An acceptor in a spherical valence band under uniaxial strain

The Luttinger parameters are γ₁ = 1 and γ₂ = γ₃ = 0.3. With spin-3/2 matrices J, in effective atomic units, H = 0.875p² − 0.3(p·J)² + J_z² − 1/r. Enclose E, the lowest level with F_z = L_z + J_z = 5/2 and odd parity, in the 3D continuum.

Bounds are rounded outwards (lower ones down, upper ones up). Gaps and percentages come from the printed numbers.

The bands' inverse masses are 0.4 and 1.6. At p = 0 the states J_z = 3/2, 1/2, −1/2, −3/2 have energies 2.25, 0.25, 0.25 and 2.25, so the lowest edge is E₀ = 0.25. The kinetic energy is ½p·Gp for a 12×12 matrix G, whose symmetric choice has eigenvalues −0.2 (×4), 1.3 (×6) and 2.5 (×2). The momenta commute, so 0.6iε_abc J_c can be added to G_ab for free, which makes them 0.4 (×10) and 4 (×2).

The kinetic energy is at least 0.2p², and the sector's lowest Coulomb level has n = 2, so E ≥ −1/(2·0.4·2²) + 0.25 ≥ −0.06250. From above, the trial function r e^(−λr) with nℓ, m, spin = 2p, 1, 3/2 has ⟨H⟩ = 0.56λ² − 0.5λ + 2.25, and λ = 0.45 gives E ≤ 2.1384.

To prove E ≥ ε, show that H − ε has no negative eigenvalue. For a share t of the kinetic energy, write H − ε = [t(p² + λ²)/2 − 1/r] + W. The bracket is diagonal in the Sturmians, which are Coulomb functions with the common exponent λ and ⟨1/r⟩ = 1. Its entries are tλn − 1, with n = radial nodes + ℓ + 1, so only the first few are negative. W is a sum of squares ‖Xψ‖². Projecting each Xψ on a few Sturmians can only lower it, and leaves a finite matrix (Bazley–Fox).

Take t = 0.39, λ = 0.99 and ε = 0.05888, so that W = ½p·(G − 0.39)p + diag(2.0000005, 0.0000005, 0.0000005, 2.0000005). Drop the last term, which is positive. Let c₁ to c₆ be ψ's coefficients on (nℓ, m, spin) = (2p, 1, 3/2), (3p, 1, 3/2), (4p, 1, 3/2), (4f, 3, −1/2), (4f, 2, 1/2), (4f, 1, 3/2). The bracket is nonnegative on all others, and on these it gives
  −0.2278c₁² + 0.1583c₂² + 0.5444c₃² + 0.5444c₄² + 0.5444c₅² + 0.5444c₆².
Projected on n ≤ 3, the term in p·(G − t)p adds
  0.6028(c₁ + 0.002737c₂ − 0.3145c₃ + 0.8534c₄ − 0.6968c₅ + 0.3816c₆)²
  + 0.004945(c₂ + (√10/5)c₃ − (12√3/73)c₄ + (12√2/73)c₅ − 0.1273c₆)²
  + 0.002475(c₃)²
  + 0.01353(c₄ − (20√6/133)c₅ + (12√5/133)c₆)²
  + 0.009658(c₅ − 0.1266c₆)²
  + 0.007940(c₆)².
The sum has the diagonal 0.375, 0.163, 0.608, 0.997, 0.849, 0.641. Eliminating c₆ down to c₁ gives the pivots 0.641, 0.808, 0.814, 0.573, 0.163, 0.0076. With no negative pivots, E ≥ 0.05888.

Now every square is projected on n ≤ N + 1 and ℓ ≤ max ℓ + 1. The upper bound is Rayleigh–Ritz's on n ≤ N, with its own λ, and both are checked in interval arithmetic.
N | max ℓ | functions | λ | t | lower | upper | gap/binding | seconds, given λ
2 | 1 | 1 | 0.7 | 0.399 | 0.15 | 2.2 | 50 | 0.1
3 | 2 | 2 | 0.6 | 0.39 | 0.17 | 2.2 | 50 | 0.1
4 | 3 | 6 | 0.55 | 0.38 | 0.191 | 0.2107 | 0.48 | 0.09
6 | 5 | 18 | 0.55 | 0.27 | 0.2076 | 0.20932 | 0.042 | 0.1
8 | 6 | 34 | 0.4 | 0.39 | 0.209100 | 0.209260 | 0.0039 | 0.1
11 | 7 | 74 | 0.5 | 0.32 | 0.209183 | 0.2091972 | 3.5e-4 | 0.1
15 | 8 | 122 | 0.4 | 0.39 | 0.2091929 | 0.2091968 | 9.6e-5 | 0.2
21 | 9 | 242 | 0.5 | 0.32 | 0.20919409 | 0.209194488 | 9.8e-6 | 0.3
29 | 11 | 442 | 0.5 | 0.32 | 0.209194396 | 0.209194409 | 3.2e-7 | 0.7
The binding energy obeys 0.040805591 ≤ E₀ − E ≤ 0.040805604, and relative gaps use its lower end. The earlier lower bounds fall short of the best upper one by 666% (heaviest mass) and 368% (the worked projection).

Keeping only the lowest angular momenta, at N = 15 and the same λ, with t searched afresh:
max ℓ | its weight in ψ at N = 29 (uncertified) | lower | upper
1 | 2.4e-4 | none found | 2.1384
3 | 0.9742 | none found | 0.2105
5 | 0.0248 | 0.20854 | 0.209256

The best Ritz function's moments (uncertified), with the first trial's in brackets, are ⟨1/r⟩ ≈ 0.0831 (0.225), ⟨r⟩ ≈ 13.6 (5.56), ⟨p²⟩ ≈ 0.113 (0.203), ⟨J_z⟩ ≈ −0.499 (1.50) and ⟨J_z²⟩ ≈ 0.251 (2.25).

Other levels, bounded the same way:
sector | level | lower | upper | level − E ≥ | ≤
F_z = 3/2, even | 1 | 0.177951 | 0.177954 | −0.031244 | −0.031240
F_z = 1/2, even | 1 | −0.382657 | −0.382559 | −0.591852 | −0.591753
F_z = 3/2, odd | 1 | 0.090621 | 0.090625 | −0.118574 | −0.118569

Varying the coefficient of J_z²:
coefficient of J_z² | E₀ | binding at least | at most
0 | 0 | 0.182923 | 0.182927
0.5 | 0.125 | 0.041626 | 0.041631
1 | 0.25 | 0.040805 | 0.040806
2 | 0.5 | 0.040443 | 0.040448
4 | 1 | 0.040274 | 0.040279